Ground-state bootstrap of a soft mode with two components

On the whole of ℝ², with ħ = 1, H = ½(p_x² + p_y²) + V and
  V = −0.5(x² + y²) + 0.25(x² + y²)² + 0.5x²y² + 0.5xy.
Bound the ground energy E₀ on both sides.

Bounds, including derived ones, are rounded outwards (lower ones down, upper ones up). Widths and growth factors come from the printed numbers, and keep two significant digits.

Expanded, V = 0.25x⁴ + x²y² + 0.25y⁴ − 0.5x² + 0.5xy − 0.5y². The ground state is invariant under (x, y) → (−x, −y) and (x, y) → (y, x). The partial derivatives of V are
  V_x = x³ + 2xy² − x + 0.5y
  V_y = 2x²y + y³ + 0.5x − y
Stationarity, ⟨[H, O]⟩ = 0, gives
  O = xp_x: ⟨p_x²⟩ = ⟨x⁴⟩ + 2⟨x²y²⟩ − ⟨x²⟩ + 0.5⟨xy⟩
So E₀ = ⟨ε⟩, with ε = 0.75x⁴ + 3x²y² + 0.75y⁴ − x² + xy − y².

Every state has ⟨O†O⟩ ≥ 0, and the ground state also has ⟨O†[H, O]⟩ ≥ 0, as O cannot lower its energy. For O = ∂_x + W, with a polynomial W, these are ⟨P⟩ ≥ 0 and ⟨N⟩ ≥ 0, where
  P = xV_x + W² − W_x, N = ½V_xx − 2WV_x + 0.5|∇W|², and likewise in the other variables.

From below:
  O = ∂_x + 0.7x + 0.2y: P₁ = x⁴ + 2x²y² − 0.51x² + 0.78xy + 0.04y² − 0.7
  O = ∂_y + 0.2x + 0.7y: P₂ = 2x²y² + y⁴ + 0.04x² + 0.78xy − 0.51y² − 0.7
  ε − 0.5P₁ − 0.5P₂ = 0.25x⁴ + x²y² + 0.25y⁴ − 0.765x² + 0.22xy − 0.765y² + 0.7
This equals 0.07 + vᵀGv, where the positive pivots of G's Gaussian elimination show that it is a sum of squares:
  v = (y², xy, x², 1), G = [0.25, 0, 0.248, −0.3825; 0, 0.504, 0, 0.11; 0.248, 0, 0.25, −0.3825; −0.3825, 0.11, −0.3825, 0.63], pivots ≈ 0.25, 0.50, 0.0040, 0.018
Hence E₀ ≥ 0.07.

From above:
  O = ∂_x + 2x + 0.1y: N₃ = −4x⁴ − 0.2x³y − 8x²y² − 0.4xy³ + 5.5x² − 1.8xy + 0.9y² + 1.505
  O = ∂_y + 0.1x + 2y: N₄ = −0.4x³y − 8x²y² − 0.2xy³ − 4y⁴ + 0.9x² − 1.8xy + 5.5y² + 1.505
  −ε − 0.2N₃ − 0.2N₄ = 0.05x⁴ + 0.12x³y + 0.2x²y² + 0.12xy³ + 0.05y⁴ − 0.28x² − 0.28xy − 0.28y² − 0.602
This equals −1.04 + vᵀGv:
  v = (y², xy, x², 1), G = [0.05, 0.06, 0.0497, −0.14; 0.06, 0.1006, 0.06, −0.14; 0.0497, 0.06, 0.05, −0.14; −0.14, −0.14, −0.14, 0.438], pivots ≈ 0.050, 0.029, 5.9×10⁻⁴, 0.016
Hence E₀ ≤ 1.04.

Give weight 1 to x and y and weight 2 to each momentum. Both conditions, for all O up to a total weight, and stationarity, for products of two such O, form a semidefinite program in the moments. Its least and greatest ⟨H⟩ bound E₀, and its duals are checked exactly. The width between the bounds is relative to the zero-point energy, E₀ − min V ≈ 0.926.

constraints | free moments | lower | upper | width | seconds
⟨V⟩ with position moments only | 5 | −0.3751 | none | — | 0.02
weight 2, without ⟨O†[H, O]⟩ ≥ 0 | 5 | 0.090 | none | — | 0.02
weight 2 (8 operators) | 5 | 0.090 | 0.935 | 0.91 | 0.04
weight 3 (16 operators) | 10 | 0.540 | 0.659 | 0.13 | 0.06
weight 4 (30 operators) | 16 | 0.550667 | 0.5560 | 0.0058 | 0.1
weight 5 (50 operators) | 25 | 0.55074595 | 0.550770 | 2.6×10⁻⁵ | 0.3
weight 6 (80 operators) | 35 | 0.550746394 | 0.55074664 | 2.7×10⁻⁷ | 1

Trial states give E₀ ≤ 0.594 (Hartree product) and E₀ ≤ 0.550746403 (44 oscillator states a variable). The bootstrap's upper bound passes the first at weight 4.

With constraints left out at weight 5, each bound's distance from the opposite end of the best interval, [0.550746394, 0.550746403], grows by the factor in brackets:

restriction | lower | upper
momenta appear in no product | 0.534 (×37000) | 0.795 (×10000)
no product of two momenta | 0.55061 (×300) | 0.5525 (×74)
no O above weight 2 mixes variables | 0.533 (×39000) | 0.657 (×4500)
⟨O†O⟩ only without momenta | 0.5495 (×2800) | 0.5542 (×150)
⟨O†O⟩ only to weight 4 | 0.5507399 (×14) | 0.5522 (×62)

The same constraints bound other means. The further columns are uncertified.

mean of | certified at weight 5 | a loose optimum at weight 2, without ⟨O†[H, O]⟩ ≥ 0 | Hartree product state
x² | [0.50055, 0.50057] | 0.77 | 0.47
xy | [−0.08005, −0.08003] | −0.22 | 0 within 10⁻⁴
x⁴ | [0.67126, 0.67131] | 1.14 | 0.58
p_x² | [0.54735, 0.54738] | 0.35 | 0.55

The covariance of x and y is in [−0.08005, −0.08003], so they are anticorrelated. O = x − y − 0.05x³ + 0.11x²y − 0.11xy² + 0.05y³ has zero mean, ⟨O[H, O]⟩ ≤ 0.7548 and ⟨O²⟩ ≥ 0.9029, so E₁ − E₀ ≤ 0.836 (diagonalization gives 0.834). The variance of x is at least 0.5, so the dipole sum rule makes its polarizability at least 4 × 0.5² ≥ 1.000.